First stop band of a dielectric stack of three layers

An infinite stack of period 1 has thicknesses d = 0.4, 0.2 and 0.4 and permittivities ε = 12, 16 and 6. Let ν be the period over the vacuum wavelength, and λ = (2πν)². At normal incidence −(p u′)′ = λ w u, with p = 1 and w = ε. Bound the edges ν₁ and ν₂ of the first gap.

Bounds are rounded outwards (lower ones down, upper ones up). Percentages come from the printed numbers, and those after “at least” are rounded down.

The edges are the two lowest antiperiodic eigenvalues λⱼ = 1/xⱼ, and by Hadamard's theorem the period's transfer matrix has (2 + tr T)/4 = Π(1 − λxⱼ). A layer with r = d/p, m = wd and φ² = λrm multiplies (u, pu′) by [[cos φ, r sin φ/φ], [−λm sin φ/φ, cos φ]]. The running product T is a power series with exact rational coefficients, shown here cut short and rounded:

through layer | r | m | T₁₁ | T₁₂ | T₂₁ | T₂₂
1 | 0.4 | 4.8 | 1 − 0.96λ + 0.1536λ² | 0.4 − 0.128λ | −4.8λ + 1.536λ² | 1 − 0.96λ + 0.1536λ²
2 | 0.2 | 3.2 | 1 − 2.24λ + 0.88747λ² | 0.6 − 0.46933λ | −8λ + 6.4853λ² | 1 − 2.56λ + 1.024λ²
3 | 0.4 | 2.4 | 1 − 5.92λ + 5.1072λ² | 1 − 1.8453λ | −10.4λ + 16.085λ² | 1 − 4.48λ + 3.648λ²

The full, unrounded product has
(2 + tr T)/4 ≈ 1 − 2.6 λ + 2.188800 λ² − 0.7321714 λ³ + 0.1310453 λ⁴ − 0.01459061 λ⁵ + …

The xⱼ are the Green's operator's eigenvalues, all positive, and Newton's identities give its traces sₙ = Σ xⱼⁿ:
s₁ = Σr Σm/4 = 1×10.4/4 = 2.6
s₂ ≈ 2.6 s₁ − 2.188800 × 2 ≈ 2.382400
s₃ ≈ 2.6 s₂ − 2.188800 s₁ + 0.7321714 × 3 ≈ 2.699874
s₄ ≈ 2.6 s₃ − 2.188800 s₂ + 0.7321714 s₁ − 0.1310453 × 4 ≈ 3.184540
s₅ ≈ 2.6 s₄ − 2.188800 s₃ + 0.7321714 s₂ − 0.1310453 s₁ + 0.01459061 × 5 ≈ 3.846880

Since x₁ ≤ s₁, ν₁ ≥ 0.0987 (Lyapunov, Krein). The ratio sₙ/sₙ₋₁ bounds x₁ from below, being a weighted mean of the xⱼ. Likewise the roots of (s₃ − xs₂)(s₅ − xs₄) = (s₄ − xs₃)² are Ritz values, and bound x₁ and x₂ from below. From these s₂ to s₅, x² − 1.90553x + 0.822766 ≈ 0, so x₁ ≥ 1.2443 and x₂ ≥ 0.661. Each leaves less of s₅ for the other: x₁⁵ + x₂⁵ ≤ s₅, with x₂ ≤ x₁, gives x₁ ≤ 1.3006 and x₂ ≤ 0.972. The exact traces confirm all four. Without rounding, in terms of ν = 1/(2π√x), and ending at other traces, against a true gap of about 0.032038 (uncertified, from the roots of 2 + tr T):

last trace | ν₁ | ν₂ | share of the gap proved
1 | ≥ 0.0987 | ≥ 0.139 | none
2 | [0.128, 0.167] | ≥ 0.152 | none
3 | [0.134, 0.150] | ≥ 0.153 | 9.36%
4 | [0.1377, 0.1460] | [0.155, 0.369] | 28.1%
5 | [0.1395, 0.1427] | [0.161, 0.196] | 57.1%
6 | [0.14061, 0.14104] | [0.1696, 0.1756] | 89.1%
7 | [0.140772, 0.140812] | [0.17234, 0.17318] | 98.4%
8 | [0.1407871, 0.1407906] | [0.17276, 0.17288] | 99.8%
9 | [0.1407884, 0.1407888] | [0.172817, 0.172833] | 99.97%

Nine traces take 41 ms and forbid 0.1407888 < ν < 0.172817, a band 20% as wide as its central frequency. By their upper bounds, the two edges supply at least 49% and 32% of s₁, and 77% and 22% of s₃. The travel time is Σ√(rm) ≈ 1.39 + 0.800 + 0.980, so Bragg's condition gives ν ≈ 0.158, inside the gap.